Ising model on the breathing pyrochlore lattice, with J₁, J₂, J₃, J₄, J₅ and J₆

The infinite breathing pyrochlore lattice has sites (0,0,0), (2,2,0), (2,0,2), (0,2,2), repeated with periods (5,5,0), (5,0,5) and (0,5,5), with metric R² = x² + y² + z². Each site has a spin σ = ±1, and H = Σ J σᵢσⱼ, counting each pair once, with couplings labelled by symmetry class.

class | R² | example | pairs per site
1 | 8 | (0,0,0) to (2,2,0) | 3/2
2 | 18 | (−3,−3,0) to (0,0,0) | 3/2
3 | 38 | (0,0,0) to (5,−3,2) | 6
4 | 50 | (0,0,0) to (−5,5,0) | 3
5 | 58 | (7,−3,0) to (0,0,0) | 3
6 | 68 | (0,0,0) to (−8,2,0) | 3

Bound the ground-state energy per site, E₀, for (J₁, J₂, J₃, J₄, J₅, J₆) = (3, 1, −3, 2, −2, 2), (6, −3, 1, 1, 1, −1), (8, 6, 3, 3, −1, 1), (4, 3, 2, 1, 1, −1) and (12, 2, 2, −8, 1, −9).

With spatial averages C = ⟨σᵢσⱼ⟩, the energy per site is E = (3/2)J₁C₁ + (3/2)J₂C₂ + 6J₃C₃ + 3J₄C₄ + 3J₅C₅ + 3J₆C₆. An inequality that holds in every state of a small cluster can be averaged over all the cluster's symmetry images. That makes it a linear constraint on these moments in any configuration, periodic or not. Below, a, b, c, … are the values on a cluster's sites, in order, and brackets give the classes of their pairs. Each step adds a constraint that the last optimum violates, and minimizes E again. The steps were picked from a wider search, with the final certificate known.

For (3, 1, −3, 2, −2, 2), E = (9/2)C₁ + (3/2)C₂ − 18C₃ + 6C₄ − 6C₅ + 6C₆. Term by term, E ≥ −42 at the moments (C₁, C₂, C₃, C₄, C₅, C₆) = (−1, −1, 1, −1, 1, −1).
On the triangle a (0,0,0), b (−8,2,0), c (−3,5,2) [ac, bc in class 3; ab in 6], ⟨(a+b−c)²⟩ = 3 − 4C₃ + 2C₆ ≥ 1, as the sum is odd, so L₁ = 1 − 2C₃ + C₆ ≥ 0. It was −2 at the last optimum; now linear programming gives E ≥ −30 at (−1, −1, 1, −1, 1, 1).
On the triangle a (7,0,−3), b (5,−5,0), c (0,0,0) [ab in 3; bc in 4; ac in 5], (b+c−a)² ≥ 1 gives L₂ = 1 − C₃ + C₄ − C₅ ≥ 0. It was −2; now E ≥ −18 at (−1, −1, 1, −1, −1, 1).
On (0,0,0), (2,2,0), (2,0,2) [all pairs in class 1], (a+b+c)² ≥ 1 gives L₃ = 1 + 3C₁ ≥ 0. It was −2; now E ≥ −15 at (−1/3, −1, 1, −1, −1, 1).
On (0,0,0), (2,2,0), (5,−3,2) [ab in 1; ac, bc in 3], (a+b−c)² ≥ 1 gives L₄ = 1 + C₁ − 2C₃ ≥ 0. It was −4/3, but (−1/3, −1, 1/3, −1, −1/3, −1/3) still reaches −15.
On (−3,−3,0), (0,0,0), (−8,2,0) [ab in 2; ac in 4; bc in 6], (a+b+c)² ≥ 1 gives L₅ = 1 + C₂ + C₄ + C₆ ≥ 0. It was −4/3, but (−1/3, −1, 1/3, 1/3, 1, −1/3) still reaches −15.
On (7,−3,0), (0,0,0), (2,0,2) [bc in 1; ac in 3; ab in 5], (b+c−a)² ≥ 1 gives L₆ = 1 + C₁ − C₃ − C₅ ≥ 0. It was −2/3; now E ≥ −14 at (−1/3, −1/3, 1/3, −1/3, 1/3, −1/3).
The certificate is E + 14 = (9/2)L₁ + (9/2)L₂ + (1/2)L₃ + (3/2)L₄ + (3/2)L₅ + (3/2)L₆, in which no term is negative. From above, a search of periodic cells suggests σ = −1 only where 2x + z ≡ 0, 1, 2, 7, 9, 14, 15, 16 mod 20 (16-site cell). Per cell 16 of 24, 16 of 24, 32 of 96, 32 of 48, 16 of 48 and 32 of 48 pairs are antiparallel, which matches the optimum, so E₀ = −14.
Relative to the ordering energy (a uniformly random configuration’s energy minus this one’s), 14, the gap went 200%, 114%, 29%, 7.1%, 7.1%, 7.1%, 0, and dropping one constraint reopens it to 50% (L₁), 50% (L₂), 7.1% (L₃), 7.1% (L₄), 7.1% (L₅) or 7.1% (L₆). The simpler choice of σ = −1 only where 2x + y ≡ 0, 6, 7, 9 mod 10 (8-site cell) has moments (−1/3, −1/3, 1/3, −1/3, −1/3, −1/3), so the certificate's nonzero terms are L₂ = 2/3 and L₆ = 2/3, and it lies (9/2)·(2/3) + (3/2)·(2/3) = 4 above the lower bound.

For (6, −3, 1, 1, 1, −1), E = 9C₁ − (9/2)C₂ + 6C₃ + 3C₄ + 3C₅ − 3C₆. With L₁ to L₆, E ≥ −45/2 at (−1/3, 1, −1, −1, −1, 1).
On (−3,−3,0), (0,0,0), (−8,0,2) [ab in 2; ac in 3; bc in 6], (a−b+c)² ≥ 1 gives L₇ = 1 − C₂ + C₃ − C₆ ≥ 0. It was −2; now E ≥ −33/2 at (−1/3, 1, −1, −1, −1, −1).
On the sites of L₆, (a+b+c)² ≥ 1 gives L₈ = 1 + C₁ + C₃ + C₅ ≥ 0. It was −4/3; now E ≥ −25/2 at (−1/3, 1, −1, −1, 1/3, −1).
On (−5,2,−3), (0,0,0), (−3,5,2) [all pairs in class 3], (a+b+c)² ≥ 1 gives L₉ = 1 + 3C₃ ≥ 0. It was −2, but (−1/3, 1, −1/3, −1, −1/3, −1/3) still reaches −25/2.
On the sites of L₅, (a−b+c)² ≥ 1 gives L₁₀ = 1 − C₂ + C₄ − C₆ ≥ 0. It was −2/3; now E ≥ −21/2 at (−1/3, 1, −1/3, −1, −1/3, −1).
On a (5,−5,0), b (7,−3,0), c (0,0,0), d (2,2,0), e (2,0,2) [ab, cd, ce, de in 1; ae, be in 3; ac, bd in 4; ad, bc in 5], ⟨(a+b+c+d+e)²⟩ = 5 + 8C₁ + 4C₃ + 4C₄ + 4C₅ ≥ 1, so L₁₁ = 1 + 2C₁ + C₃ + C₄ + C₅ ≥ 0. It was −4/3; now E ≥ −17/2 at (−1/3, 1, −1/3, −1/3, 1/3, −1/3).
The certificate is E + 17/2 = L₃ + 3L₇ + 3L₁₁ + (3/2)(1 − C₂). Take σ = −1 only where 2x + z ≡ 0, 2, 5, 11, 14, 16, 17, 19 mod 20 (16-site cell). Per cell 16 of 24, 0 of 24, 64 of 96, 32 of 48, 16 of 48 and 32 of 48 pairs are antiparallel, which matches the optimum, so E₀ = −17/2.
Relative to the ordering energy, 17/2, the gap went 165%, 94%, 47%, 47%, 24%, 0, and dropping one constraint reopens it to 24% (L₃), 24% (L₇) or 24% (L₁₁). For general couplings the multipliers are (J₁ − 4J₅)/2 on L₃, 3J₅ − 3J₄ − 3J₆ on L₇, 2J₃ + J₄ − 2J₅ + J₆ on L₉, 3J₄ − 3J₅ on L₁₀, 3J₅ on L₁₁ and (6J₆ − 3J₂)/2 on (1 − C₂). Varying J₂ alone, the proof holds for J₂ ≤ −2.

For (8, 6, 3, 3, −1, 1), E = 12C₁ + 9C₂ + 18C₃ + 9C₄ − 3C₅ + 3C₆. With L₁ to L₁₁, E ≥ −25 at (−1/3, −1, −1/3, −2/3, 2/3, 2/3).
On (0,0,0), (−5,5,0), (−5,0,5) [all pairs in class 4], (a+b+c)² ≥ 1 gives L₁₂ = 1 + 3C₄ ≥ 0. It was −1; now E ≥ −24 at (−1/3, −1, −1/3, −1/3, 1, 1/3).
On (−3,0,−3), (−3,−3,0), (0,0,0) [all pairs in class 2], (a+b+c)² ≥ 1 gives L₁₃ = 1 + 3C₂ ≥ 0. It was −2; now E ≥ −20 at (−1/3, −1/3, −1/3, −1/3, 1, −1/3).
On (0,−3,−3), (7,−3,0), (0,0,0) [ac in 2; ab, bc in 5], (a−b+c)² ≥ 1 gives L₁₄ = 1 + C₂ − 2C₅ ≥ 0. It was −4/3; now E ≥ −18 at (−1/3, −1/3, −1/3, −1/3, 1/3, −1/3).
On a (0,−3,−3), b (0,0,0), c (2,2,0), d (5,−3,2), e (2,0,2) [bc, be, ce in 1; ab, de in 2; ac, ae, bd, cd in 3; ad in 4], ⟨(a+b+c+d+e)²⟩ = 5 + 6C₁ + 4C₂ + 8C₃ + 2C₄ ≥ 1, so L₁₅ = 2 + 3C₁ + 2C₂ + 4C₃ + C₄ ≥ 0. It was −4/3; now E ≥ −15 at (−1/3, 1/3, −1/3, −1/3, 2/3, −1).
On (0,0,0), (−8,2,0), (0,2,2) [ac in 1; ab, bc in 6], (a+b+c)² ≥ 1 gives L₁₆ = 1 + C₁ + 2C₆ ≥ 0. It was −4/3; now E ≥ −53/4 at (0, −1/6, −1/3, −1/3, 5/12, −1/2).
On a (−3,0,−3), b (−5,2,−3), c (0,0,0), d (−5,5,0), e (−8,0,2), f (0,2,2), g (−3,5,2) [ab, cf, dg in 1; ac, bd, fg in 2; ad, af, bc, be, bg, cg, de, df in 3; ae, ag, bf, cd, eg in 4; ce, ef in 6], ⟨(a+b+c+d+e+f+g)²⟩ = 7 + 6C₁ + 6C₂ + 16C₃ + 10C₄ + 4C₆ ≥ 1, so L₁₇ = 3 + 3C₁ + 3C₂ + 8C₃ + 5C₄ + 2C₆ ≥ 0. It was −17/6; now E ≥ −10 at (−1/3, −1/3, −1/9, 1/9, 1/3, −1/3).
The certificate is E + 10 = L₃ + (3/2)L₁₄ + (3/2)L₁₅ + (3/2)L₁₇. Take σ = −1 only at (0,−3,−3), (2,5,−3), (0,0,0), (−8,2,0), (5,5,0), (−3,7,0), (−8,0,2), (0,2,2), with periods (5,0,5), (5,10,−5), (−5,10,5) (16-site cell). Per cell 16 of 24, 16 of 24, 48 of 96, 32 of 48, 16 of 48 and 16 of 48 pairs are antiparallel, and the moments are (−1/3, −1/3, 0, −1/3, 1/3, 1/3), so E₀ = −10.
Relative to the ordering energy, 10, the gap went 150%, 140%, 100%, 80%, 50%, 33%, 0, and dropping one constraint reopens it to 7.4% (L₃), 17% (L₁₄), 16% (L₁₅) or 33% (L₁₇). The simpler choice of σ = −1 only where y ≡ 0, 7 mod 10 (8-site cell) has moments (−1/3, 1, −1/3, −1/3, 1, −1/3), so the certificate's nonzero term is L₁₅ = 4/3, and it lies (3/2)·(4/3) = 2 above the lower bound.

For (4, 3, 2, 1, 1, −1), E = 6C₁ + (9/2)C₂ + 12C₃ + 3C₄ + 3C₅ − 3C₆. With L₁ to L₁₇, E ≥ −21/2 at (0, −1/3, −1/3, 0, −2/3, 1).
On the sites of L₁₄, (a+b+c)² ≥ 1 gives L₁₈ = 1 + C₂ + 2C₅ ≥ 0. It was −2/3; now E ≥ −59/6 at (1/9, −1/3, −1/3, −1/3, −1/3, 1).
On the sites of L₁₆, (a−b+c)² ≥ 1 gives L₁₉ = 1 + C₁ − 2C₆ ≥ 0. It was −8/9; now E ≥ −669/82 at (−3/41, −7/41, −1/3, −13/123, −17/41, 19/41).
On a (−3,0,−3), b (−3,−3,0), c (0,0,0), d (−5,−3,2), e (0,2,2) [bd, ce in 1; ab, ac, bc in 2; ad, ae, be, cd in 3; de in 4], ⟨(a+b+c+d+e)²⟩ = 5 + 4C₁ + 6C₂ + 8C₃ + 2C₄ ≥ 1, so L₂₀ = 2 + 2C₁ + 3C₂ + 4C₃ + C₄ ≥ 0. It was −4/41; now E ≥ −113/14 at (−1/21, −1/7, −1/3, −1/7, −3/7, 10/21).
On a (5,0,−5), b (2,−5,−3), c (0,−3,−3), d (5,2,−3), e (7,−3,0), f (0,0,0), g (2,2,0), k (5,−3,2), l (2,0,2) [ad, bc, ek, fg, fl, gl in 1; cf, dg, kl in 2; ab, ac, ae, ag, be, bf, bk, cg, cl, de, df, dl, el, fk, gk in 3; af, bl, cd, ck, dk, eg in 4; ak, al, bd, bg, ce, ef in 5], ⟨(a+b+c+d+e+f+g+k+l)²⟩ = 9 + 12C₁ + 6C₂ + 30C₃ + 12C₄ + 12C₅ ≥ 1, so L₂₁ = 4 + 6C₁ + 3C₂ + 15C₃ + 6C₄ + 6C₅ ≥ 0. It was −36/7; now E ≥ −13/2 at (−1/3, −1/3, −1/3, 1, −1/3, 1/3).
On a (−3,−3,0), b (0,0,0), c (−8,2,0), d (−8,0,2), e (0,2,2) [be, cd in 1; ab in 2; ad, ae in 3; ac in 4; bc, bd, ce, de in 6], ⟨(a+b−c−d+e)²⟩ = 5 + 4C₁ + 2C₂ − 2C₄ − 8C₆ ≥ 1, so L₂₂ = 2 + 2C₁ + C₂ − C₄ − 4C₆ ≥ 0. It was −4/3; now E ≥ −11/2 at (−1/3, −1/3, −1/3, 1, −1/3, 0).
The certificate is E + 11/2 = (1/2)L₉ + (3/4)L₂₀ + (1/2)L₂₁ + (3/4)L₂₂. Take σ = −1 only at (2,0,−8), (0,2,−8), (0,−5,−5), (5,0,−5), (2,7,−5), (−3,−3,0), (0,0,0), (−8,2,0), (2,2,0), (−5,5,0), (5,5,0), (−3,7,0), (0,10,0), (5,−3,2), (−8,0,2), (0,2,2), (7,5,2), (2,−5,7), (0,−3,7), (−3,0,7), (−5,2,7), (2,5,7), (0,7,7), (2,2,10), with periods (10,10,0), (10,−10,0), (5,0,15) (48-site cell). Per cell 40 of 72, 40 of 72, 192 of 288, 80 of 144, 40 of 144 and 40 of 144 pairs are antiparallel, and the moments are (−1/9, −1/9, −1/3, −1/9, 4/9, 4/9), so E₀ = −11/2.
Relative to the ordering energy, 11/2, the gap went 91%, 79%, 48%, 47%, 18%, 0, and dropping one constraint reopens it to 14% (L₉), 4.5% (L₂₀), 47% (L₂₁) or 18% (L₂₂). The simpler choice of σ = −1 only at (2,0,−8), (0,2,−8), (−5,0,−5), (0,5,−5), (−3,−3,0), (0,0,0), (2,2,0), (0,10,0), (−8,0,2), (0,2,2), (0,−3,7), (−3,0,7), (2,5,7), (0,7,7), (2,0,12), (0,2,12), with periods (5,−5,0), (10,10,0), (5,5,20) (32-site cell) has moments (−1/6, −1/6, −1/3, 1/4, 1/6, 1/4), so the certificate's nonzero terms are L₂₀ = 1/12 and L₂₂ = 1/4, and it lies (3/4)·(1/12) + (3/4)·(1/4) = 1/4 above the lower bound.

For (12, 2, 2, −8, 1, −9), E = 18C₁ + 3C₂ + 12C₃ − 24C₄ + 3C₅ − 27C₆. With L₁ to L₂₂, E ≥ −39 at (−1/3, 7/15, −1/3, 1, −1/3, 1/5).
On (0,0,0), (−5,5,0), (−8,0,2) [bc in 3; ab in 4; ac in 6], (b+c−a)² ≥ 1 gives L₂₃ = 1 + C₃ − C₄ − C₆ ≥ 0. It was −8/15; now E ≥ −35 at (−1/3, 1, 1/3, 1, −1, 1/3).
On the sites of L₂, (a−b+c)² ≥ 1 gives L₂₄ = 1 − C₃ − C₄ + C₅ ≥ 0. It was −4/3; now E ≥ −31 at (−1/3, −1/3, 0, 1, 0, 0).
On the sites of L₅, (a+b−c)² ≥ 1 gives L₂₅ = 1 + C₂ − C₄ − C₆ ≥ 0. It was −1/3, but (−1/3, 1/9, 1/9, 1, 1/9, 1/9) still reaches −31.
On (5,−5,0), (0,0,0), (2,0,2) [bc in 1; ac in 3; ab in 4], (b+c−a)² ≥ 1 gives L₂₆ = 1 + C₁ − C₃ − C₄ ≥ 0. It was −4/9; now E ≥ −91/3 at (−1/3, −1/9, −1/9, 7/9, −1/3, 1/9).
On a cluster of 18 sites, optimized weights (not listed), checked on all 2¹⁸ states, give L₂₇ = 49 + 72C₁ + 14C₂ − 5C₃ − 31C₄ + 9C₅ − 36C₆ ≥ 0. It was −64/9; now E ≥ −327/11 at (−17/55, 37/55, 1/55, 37/55, −17/55, 19/55).
On (−3,0,−3), (0,0,0), (−5,5,0) [ab in 2; ac in 3; bc in 4], (a−b+c)² ≥ 1 gives L₂₈ = 1 − C₂ + C₃ − C₄ ≥ 0. It was −18/55; now E ≥ −117/4 at (−1/4, 1/4, 0, 3/4, −1/4, 1/4).
The certificate is E + 117/4 = (27/16)L₂₂ + (105/8)L₂₃ + (39/32)L₂₄ + (3/8)L₂₆ + (19/96)L₂₇ + (35/24)L₂₈. Take σ = −1 only at (0,0,0), (−8,2,0), (−5,5,0), (−3,7,0), (2,0,2), (0,2,2), (7,5,2), (5,7,2), (0,−5,5), (−5,0,5), (7,2,5), (2,7,5), (0,−3,7), (−3,0,7), (5,2,7), (2,5,7), with periods (10,10,0), (10,0,10), (0,10,10) (32-site cell). Per cell 30 of 48, 18 of 48, 96 of 192, 12 of 96, 60 of 96 and 36 of 96 pairs are antiparallel, which matches the optimum, so E₀ = −117/4.
Relative to the ordering energy, 117/4, the gap went 33%, 20%, 6.0%, 6.0%, 3.7%, 1.6%, 0, and dropping one constraint reopens it to 1.9% (L₂₂), 10% (L₂₃), 2.0% (L₂₄), 0.51% (L₂₆), 3.7% (L₂₇) or 1.6% (L₂₈). As C₄ = 3/4 + (3/16)L₂₂ − (7/8)L₂₃ − (1/32)L₂₄ − (5/8)L₂₆ + (1/288)L₂₇ + (17/72)L₂₈, any configuration within ε of E₀ has 3/4 − (5/3)ε ≤ C₄ ≤ 3/4 + (17/105)ε.

The searches whose results were kept took 3 s.